Handy–Bessis bounds for the well x⁶ + 4x⁵ + x⁴ + 0.1x³

A particle on the whole line has H = p² + V, with V = x⁶ + 4x⁵ + x⁴ + 0.1x³ and ħ = 2m = 1. Bound the lowest level, E₀.

Bounds, including derived ones, are rounded outwards (lower ones down, upper ones up). Widths come from the printed numbers.

The lowest state has no node, so μₜ = ∫xᵗψ dx are the moments of a positive measure. For a test function h, (H − E)h = R with
  R = −h″ + (x⁶ + 4x⁵ + x⁴ + 0.1x³ − E)h.
At E = E₀, ∫Rψ dx = 0. Taking h = xᵗ gives
  μₜ₊₆ + 4μₜ₊₅ + μₜ₊₄ + 0.1μₜ₊₃ − Eμₜ − t(t − 1)μₜ₋₂ = 0
With μ₀ = 1, in terms of E, μ₁, μ₂, μ₃, μ₄ and μ₅,
  μ₆ = E − 0.1μ₃ − μ₄ − 4μ₅
  μ₇ = −4E + Eμ₁ + 0.4μ₃ + 3.9μ₄ + 15μ₅
  μ₈ = 2 + 15E − 4Eμ₁ + Eμ₂ − 1.5μ₃ − 14.6μ₄ − 56.1μ₅
  μ₉ = −8 − 56.1E + 6μ₁ + 15Eμ₁ − 4Eμ₂ + 5.61μ₃ + Eμ₃ + 54.6μ₄ + 209.8μ₅

Their Hankel matrix must be positive. For instance,
  μ₄μ₆ − μ₅² = Eμ₄ − 0.1μ₃μ₄ − μ₄² − 4μ₄μ₅ − μ₅² ≥ 0
Where that fails, some h has R > 0, which the integral above forbids at E₀. At E = −160,
  h = x⁴ + 12.4x³ + 57x² + 115.1x + 86.25
  h″ = 12x² + 74.4x + 114
  R = x¹⁰ + 16.4x⁹ + 107.6x⁸ + 355.6x⁷ + 604.89x⁶ + 465.8x⁵ + 257.76x⁴ + 1992.625x³ + 9108x² + 18341.6x + 13686
R is positive, with minimum 0.022 at x ≈ −3.13. As h > 0 too, the local energy E + R/h exceeds E, and E₀ > −160 (Barta).
At E = −140,
  h = x⁶ + 18.6x⁵ + 143x⁴ + 581.6x³ + 1319.9x² + 1585.3x + 787.73
  h″ = 30x⁴ + 372x³ + 1716x² + 3489.6x + 2639.8
  R = x¹² + 22.6x¹¹ + 218.4x¹⁰ + 1172.3x⁹ + 3791.16x⁸ + 7460.8x⁷ + 8646.99x⁶ + 7472.21x⁵ + 20936.26x⁴ + 81130.773x³ + 183070x² + 218452.4x + 107642.4
R is positive everywhere. Here h changes sign at x ≈ −3.56 and −2.65. Kept only where h < 0, so that hR < 0, the test function is a trial state of energy below E, so E₀ < −140.
The table has the best bounds found as more moments are used, each with an exactly checked h. Diagonalization guides the search for E. The interval's width is relative to the first excitation energy, E₁ − E₀ ≈ 30.8.

moments up to | matrix size | E₀ | width | seconds
x⁶ | 4 | ≥ −169 | — | 0.02
x⁸ | 5 | ≥ −169 | — | 0.03
x¹⁰ | 6 | ≥ −159 | — | 0.03
x¹² | 7 | [−158, −143] | 0.49 | 0.04
x¹⁴ | 8 | [−154.8, −148.0] | 0.22 | 0.05
x¹⁶ | 9 | [−153.5, −150.5] | 0.097 | 0.07
x²⁰ | 11 | [−152.55, −151.99] | 0.018 | 0.1
x²⁴ | 13 | [−152.45, −152.333] | 0.0038 | 0.1
x²⁸ | 15 | [−152.397, −152.374] | 7.5×10⁻⁴ | 0.2
x³² | 17 | [−152.3832, −152.3781] | 1.7×10⁻⁴ | 0.3
x⁴⁰ | 21 | [−152.38169, −152.38141] | 9.1×10⁻⁶ | 0.6

Any positive factor may multiply both the measure and the test function, which changes the recursion. With moments up to x¹⁶, and factors scaled to the diagonalized state's size:

factor | E₀ | width
exp(−0.01x²) | [−153.4, −150.4] | 0.097
exp(−0.03x²) | [−153.4, −150.3] | 0.10
exp(−0.07x²) | [−153.3, −150.1] | 0.10
exp(−0.0006x⁴) | [−153.4, −150.4] | 0.097
exp(−0.0014x⁴) | [−153.3, −150.4] | 0.094
exp(−0.003x⁴) | [−153.2, −150.4] | 0.091

With the factor exp(−0.003x⁴),
  R = −h″ + 0.024x³h′ + (0.999856x⁶ + 4x⁵ + x⁴ + 0.1x³ + 0.036x² − E)h
  0.999856μₜ₊₆ + 4μₜ₊₅ + μₜ₊₄ + 0.1μₜ₊₃ + 0.012(2t + 3)μₜ₊₂ − Eμₜ − t(t − 1)μₜ₋₂ = 0
At E = −160,
  h = x⁶ + 10x⁵ + 30x⁴ + 10x³ − 50x² + 77x + 223.6
  h′ = 6x⁵ + 50x⁴ + 120x³ + 30x² − 100x + 77
  h″ = 30x⁴ + 200x³ + 360x² + 60x − 100
  R = 0.999856x¹² + 13.99856x¹¹ + 70.99568x¹⁰ + 140.09856x⁹ + 21.1872x⁸ − 108.451088x⁷ + 646.5278016x⁶ + 2567.48x⁵ + 4997.1x⁴ + 1426.98x³ − 8351.9504x² + 12260x + 35876
R is positive, with minimum 0.50 at x ≈ −3.12. Also h > 0, so E₀ > −160.
At E = −145,
  h = x⁸ + 20x⁷ + 172x⁶ + 836x⁵ + 2545x⁴ + 5084x³ + 6716.6x² + 5524.3x + 2185.14
  h′ = 8x⁷ + 140x⁶ + 1032x⁵ + 4180x⁴ + 10180x³ + 15252x² + 13433.2x + 5524.3
  h″ = 56x⁶ + 840x⁵ + 5160x⁴ + 16720x³ + 30540x² + 30504x + 13433.2
  R = 0.999856x¹⁴ + 23.99712x¹³ + 252.975232x¹² + 1543.979616x¹¹ + 6062.86152x¹⁰ + 16120.547904x⁹ + 29856.1928096x⁸ + 40758.8205008x⁷ + 56726.96533984x⁶ + 135865.592x⁵ + 367166.7644x⁴ + 721009.972x³ + 943445.66504x² + 770519.5x + 303412.1
R is positive, with minimum 0.073 at x ≈ −2.85. Here h changes sign at x ≈ −3.52 and −2.65, so E₀ < −145.

moments up to | E₀ with this factor | width | seconds
x⁶ | ≥ −169 | — | 0.02
x⁸ | [−168, 476] | 21 | 0.06
x¹⁰ | [−159, −2] | 5.1 | 0.06
x¹² | [−157.3, −141] | 0.53 | 0.05
x¹⁴ | [−155.1, −149.2] | 0.19 | 0.06
x¹⁶ | [−153.2, −150.4] | 0.091 | 0.07
x²⁰ | [−152.56, −152.06] | 0.016 | 0.1
x²⁴ | [−152.45, −152.350] | 0.0032 | 0.1
x²⁸ | [−152.393, −152.372] | 6.8×10⁻⁴ | 0.2
x³² | [−152.3828, −152.3786] | 1.4×10⁻⁴ | 0.4
x⁴⁰ | [−152.38162, −152.38139] | 7.5×10⁻⁶ | 0.7

Together, these bounds put E₀ in [−152.38162, −152.38141].

Let E* be the lowest level for V = x⁶ + 4x⁵ + x⁴ + 0.05x³. With test functions exp(−0.003x⁴) h,
  R = −h″ + 0.024x³h′ + (0.999856x⁶ + 4x⁵ + x⁴ + 0.05x³ + 0.036x² − E)h
  0.999856μₜ₊₆ + 4μₜ₊₅ + μₜ₊₄ + 0.05μₜ₊₃ + 0.012(2t + 3)μₜ₊₂ − Eμₜ − t(t − 1)μₜ₋₂ = 0
  μ₆ = (62500E − 2250μ₂ − 3125μ₃ − 62500μ₄ − 250000μ₅)/62491
  μ₇ = (−15625000000E + 3905687500Eμ₁ + 562500000μ₂ + 546908750μ₃ + 15429715625μ₄ + 58594312500μ₅)/3905125081
At E = −160,
  h = x⁴ + 12.6x³ + 59x² + 121.7x + 93.43
  h′ = 4x³ + 37.8x² + 118x + 121.7
  h″ = 12x² + 75.6x + 118
  R = 0.999856x¹⁰ + 16.5981856x⁹ + 110.391504x⁸ + 370.3324752x⁷ + 639.97854608x⁶ + 499.7308x⁵ + 264.471x⁴ + 2027.9735x³ + 9431.36348x² + 19396.4x + 14830.8
R is positive, with minimum 0.14 at x ≈ −3.12. Also h > 0, so E* > −160.
At E = −136,
  h = x⁶ + 19x⁵ + 149x⁴ + 617.3x³ + 1425.3x² + 1739.87x + 877.93
  h′ = 6x⁵ + 95x⁴ + 596x³ + 1851.9x² + 2850.6x + 1739.87
  h″ = 30x⁴ + 380x³ + 1788x² + 3703.8x + 2850.6
  R = 0.999856x¹² + 22.997264x¹¹ + 225.978544x¹⁰ + 1232.2611088x⁹ + 4044.4247568x⁸ + 8068.53345872x⁷ + 9449.11657808x⁶ + 7973.5234x⁵ + 21318.6487x⁴ + 83721.0887x³ + 192084.40548x² + 232918.52x + 116547.88
R is positive, with minimum 0.029 at x ≈ −3.42. Here h changes sign at x ≈ −3.52 and −2.70, so E* < −136.
Moments up to x⁴⁰ put E* in [−150.90255, −150.90232], and E* − E₀ in [1.47886, 1.47930].